Bose–Hubbard model on the triangular lattice at filling 3/4

Each site of the infinite triangular lattice holds any number of bosons, n = b†b. A site has 6 neighbours.
H = −Σ_⟨ij⟩ K_ij + Σ u_i, with K_ij = b_i†b_j + h.c. and u = 2n(n − 1).
Bound e, the lowest energy per site at mean density ⟨n⟩ = 3/4.

Bounds and percentage ranges are rounded outwards (lower ends down, upper ends up). Gaps and other percentages come from the printed numbers.

Anderson's bound writes H as a sum of overlapping cluster Hamiltonians h, each at least its lowest level. A chemical potential handles the density: replacing u by v = u + 4.17n shifts e by 3.1275. Each h conserves N = Σ n, so small N can be diagonalized (levels at or near the minimum are rounded down, to certified floors). For the tail of large N, h is bounded by a sum of one-site floors, since ±K_ij ≤ n_i + n_j.
A bond has h = −K₁₂ + (1/6)(v₁ + v₂). On |1, 1⟩, |2, 0⟩ (symmetrized) it is [1.39, −2; −2, 617/300]. For N = 0…2 the lowest levels are 0, −0.3051, −0.3043. For whole n the floor is (1/3)n² − (383/600)n ≥ 0.36n − 0.665 on each end, so h ≥ 0.36N − 1.33, which is at least −0.25 from N = 3 on. So e ≥ −3.1275 + 3 × (−0.3051) ≥ −4.043.

For the star of bonds around a site, let h be 0.56u + 1.79n at the centre, plus the mean of 0.44u + 1.83n − 3K over its 6 neighbours. For N = 0…9 the lowest levels are 0, −0.385, −0.659, −0.85, −0.972, −1.0308, −1.0314, −0.976, −0.866, −0.703, and none is below −0.487 from there to N = 14. For whole n the floor is 1.12n² − 2.33n ≥ 0.39n − 1.6 on the centre and (11/75)n² − (41/120)n ≥ 0.39n − 263/300 on each of 6 tips, so h ≥ 0.39N − 6.86, which is at least −1.01 from N = 15 on. The stars add up to H with u replaced by u + 3.62n, so e ≥ −2.715 − 1.0314 ≥ −3.747.

Trial states bound e from above. The best Gutzwiller product of one-site states that was found has probabilities P(0), P(1), … ≈ 0.413, 0.441, 0.129, 0.016, 0.001, <0.001, … with |⟨b⟩| = 0.85. From its unrounded amplitudes, on-site energy 0.727 and hopping −4.336 give e ≤ −3.609. Products of clusters of 2 sites, holding 1/6 of the bonds, give −3.612. Those of 3 sites, holding 1/3 of the bonds, give −3.617. Those of 4 sites, holding 5/12 of the bonds, give −3.619.

In the table, a cluster's bonds first have equal weights within a class, each with its share of its ends. Then each u, n and bond gets its own weight. The chemical potential is optimized for every entry. Sectors up to the listed N are certified one by one, on symmetric states, which hold the lowest level by Perron–Frobenius. A double star is a bond and every bond that touches it. A star's rim is the bonds among its tips. An asterisk means that the tail's floor is reached, so a higher N could do better. Gaps from the reweighted bounds to −3.619 are relative to T = 4.33, the size of the hopping energy in the cluster product.
clusters | sites | N ≤ | states in the largest sector | e ≥ (equal) | e ≥ (reweighted) | gap | seconds
bonds | 2 | 24 | 13 | −4.042 | −4.042 | 9.8% | 0.08
triangles | 3 | 6 | 7 | −3.920 | −3.920 | 7.0% | 0.05
two triangles on one bond | 4 | 7 | 40 | −3.868 | −3.865 | 5.7% | 0.1
stars | 7 | 17 | 797 | −3.749 | −3.746 | 2.9% | 1
stars with their rims | 7 | 17 | 8925 | −3.756 | −3.746 | 2.9% | 3
double stars | 10 | 18 | 106029 | −3.743* | −3.724* | 2.4% | 36

For the double stars, leaving the weights of n, of u or of the bonds unoptimized gives −3.726, −3.729 or −3.725. With all weights free, also making equivalent sites agree on every P(n) up to n = 4 gives −3.720. Thus −3.720 ≤ e ≤ −3.619, and the Gutzwiller bound is too high by 0.23% to 2.6% of T.

With the hopping scaled by s, using reweighted stars:
s | e ≥ | Gutzwiller e ≤ | its largest |⟨b⟩|
1/4 | −0.630 | −0.549 | 0.75
1/2 | −1.603 | −1.494 | 0.82
3/4 | −2.661 | −2.535 | 0.84
5/4 | −4.845 | −4.700 | 0.85
3/2 | −5.951 | −5.799 | 0.86
2 | −8.176 | −8.015 | 0.86
As e is concave in s, the true hopping energy at s = 1 is at least (−8.176 + 3.619)/1 = −4.557 and at most (−3.619 + 1.603)/0.5 = −4.032.